Weighted Anderson clusters for a spin-(½, 1, 3/2, ½) Heisenberg strip with four sites, one square and one pendant spin per cell

Each cell n ∈ ℤ has spins aₙ, bₙ, cₙ and dₙ of lengths ½, 1, 3/2 and ½ (ħ = 1), and

H = Σₙ [aₙ·bₙ + aₙ·cₙ + cₙ·dₙ + cₙ·cₙ₊₁ + dₙ·aₙ₊₁].

Bound the ground-state energy per cell, e, by sharing each coupling among its copies in a finite cluster, equally and then optimally.

Gaps and percentage ranges come from the printed, rounded bounds, and the ranges are rounded outwards (lower ends down, upper ends up).

If the translates of K add up to H, then e is at least K's lowest level. All bounds are verified and rounded outwards. On the consecutive sites c₁, d₁, a₂, b₂, c₂ (written c₁…c₂), equal shares give

K = a₂·b₂ + a₂·c₂ + c₁·d₁ + c₁·c₂ + d₁·a₂.

The lowest sectors of K begin at −5.5 for total spin 0 (4 multiplets), −6.34604 for 1 (10), −5.119 for 2 (11) and −2.934 for 3 (8). So e ≥ −6.347.

On c₁…a₃, equal shares give

K = a₂·b₂ + a₂·c₂ + (1/2) (c₁·d₁ + c₂·d₂ + d₁·a₂ + d₂·a₃) + c₁·c₂.

The lowest sectors of K begin at −5.996 for total spin 0 (14 multiplets), −6.2403 for 1 (35), −5.628 for 2 (40) and −4.536 for 3 (31). So e ≥ −6.241.

The lowest multiplet has ⟨c₁·d₁⟩ = −1.05 and ⟨c₂·d₂⟩ = −0.78; ⟨d₁·a₂⟩ = −0.28 and ⟨d₂·a₃⟩ = −0.52. To first order, moving part of a positive coupling to a copy with a higher mean raises the level. Optimizing and rounding gives

K = a₂·b₂ + a₂·c₂ + 0.25 c₁·d₁ + 0.75 c₂·d₂ + c₁·c₂ + 0.75 d₁·a₂ + 0.25 d₂·a₃.

The lowest sectors of K begin at −6.108 for total spin 0, −6.195 for 1, −5.759 for 2 and −4.751 for 3. So e ≥ −6.195. This cluster's −6.192 in the table below uses the shares before rounding.

Matrix-product states of bond dimension χ give e ≤ −5.140 (χ = 2), −5.407 (χ = 4), −5.456 (χ = 8), −5.467 (χ = 16), −5.470 (χ = 32) and −5.471 (χ = 48). For 9 of the 14 clusters tried, picked by their results, the table has the lower bound with equal shares, that level's total spin, and the bound with optimized shares. A gap is the distance to −5.471 as a fraction of |e| ≈ 5.471.

cluster | spins | states | equal shares | total spin | gap | optimized | gap | time
c₁…c₂ | 5 | 192 | −6.347 | 1 | 16% | −6.347 | 16% | 0.01 s
c₁…d₂ | 6 | 384 | −6.236 | ½ | 14% | −6.234 | 14% | 0.02 s
c₁…a₃ | 7 | 768 | −6.241 | 1 | 14% | −6.192 | 13% | 0.03 s
a₁…d₂ | 8 | 2304 | −6.214 | 0 | 14% | −6.160 | 13% | 0.1 s
b₁…a₃ | 8 | 2304 | −6.241 | degenerate | 14% | −6.192 | 13% | 0.06 s
c₁…b₃ | 8 | 2304 | −6.315 | 0 | 15% | −6.192 | 13% | 0.08 s
d₁…c₃ | 8 | 2304 | −6.252 | 0 | 14% | −6.212 | 14% | 0.1 s
c₁…c₃ | 9 | 9216 | −5.763 | 3/2 | 5.3% | −5.708 | 4.3% | 0.5 s
c₁…d₃ | 10 | 18432 | −5.765 | 1 | 5.4% | −5.699 | 4.2% | 1 s

So −5.699 ≤ e ≤ −5.471. The lower bound comes from the row c₁…d₃, whose shares are listed below. On a₁…d₂ optimizing gains 0.054. With the rest kept equal, reweighting aₙ·bₙ alone recovers 44% of the unrounded gain; aₙ·cₙ alone, 0.2%; cₙ·dₙ alone, 14% (separate gains need not add up).

On c₁…d₃, the rounded shares below, listed from left to right, prove e ≥ −5.699. At the optimum, some state of the lowest level gives all copies of a term one mean. The means are uncertified.

term | copies' means at equal shares | new shares | common mean at the optimum | trial state
aₙ·bₙ | −0.80, −0.69 | 0.32, 0.68 | −0.762 | −0.764
aₙ·cₙ | −0.79, −0.90 | 0.55, 0.45 | −0.843 | −0.818
cₙ·dₙ | −1.10, −0.86, −1.12 | 0.09, 0.78, 0.13 | −1.011 | −0.996
cₙ·cₙ₊₁ | −2.89, −2.76 | 0.48, 0.52 | −2.767 | −2.582
dₙ·aₙ₊₁ | −0.31, −0.34 | 0.23, 0.77 | −0.316 | −0.311

The classical energy is −4.5, so fluctuations deepen it by 21.5 to 26.7%. Linear spin-wave theory gives −5.4196, above [−5.699, −5.471].

With coupling J on dₙ·aₙ₊₁, the cluster c₁…a₃ has these rounded best shares. The upper bounds use χ ≤ 16.

J | equal-share bound | shares of cₙ·dₙ | dₙ·aₙ₊₁ | e ≥ | e ≤
0.25 | −6.009 | 0.3, 0.7 | 0.1, 0.15 | −5.996 | −5.268
0.5 | −6.069 | 0.25, 0.75 | 0.25, 0.25 | −6.053 | −5.327
1.5 | −6.459 | 0.25, 0.75 | 1, 0.5 | −6.369 | −5.636
2 | −6.704 | 0.25, 0.75 | 1.5, 0.5 | −6.571 | −5.833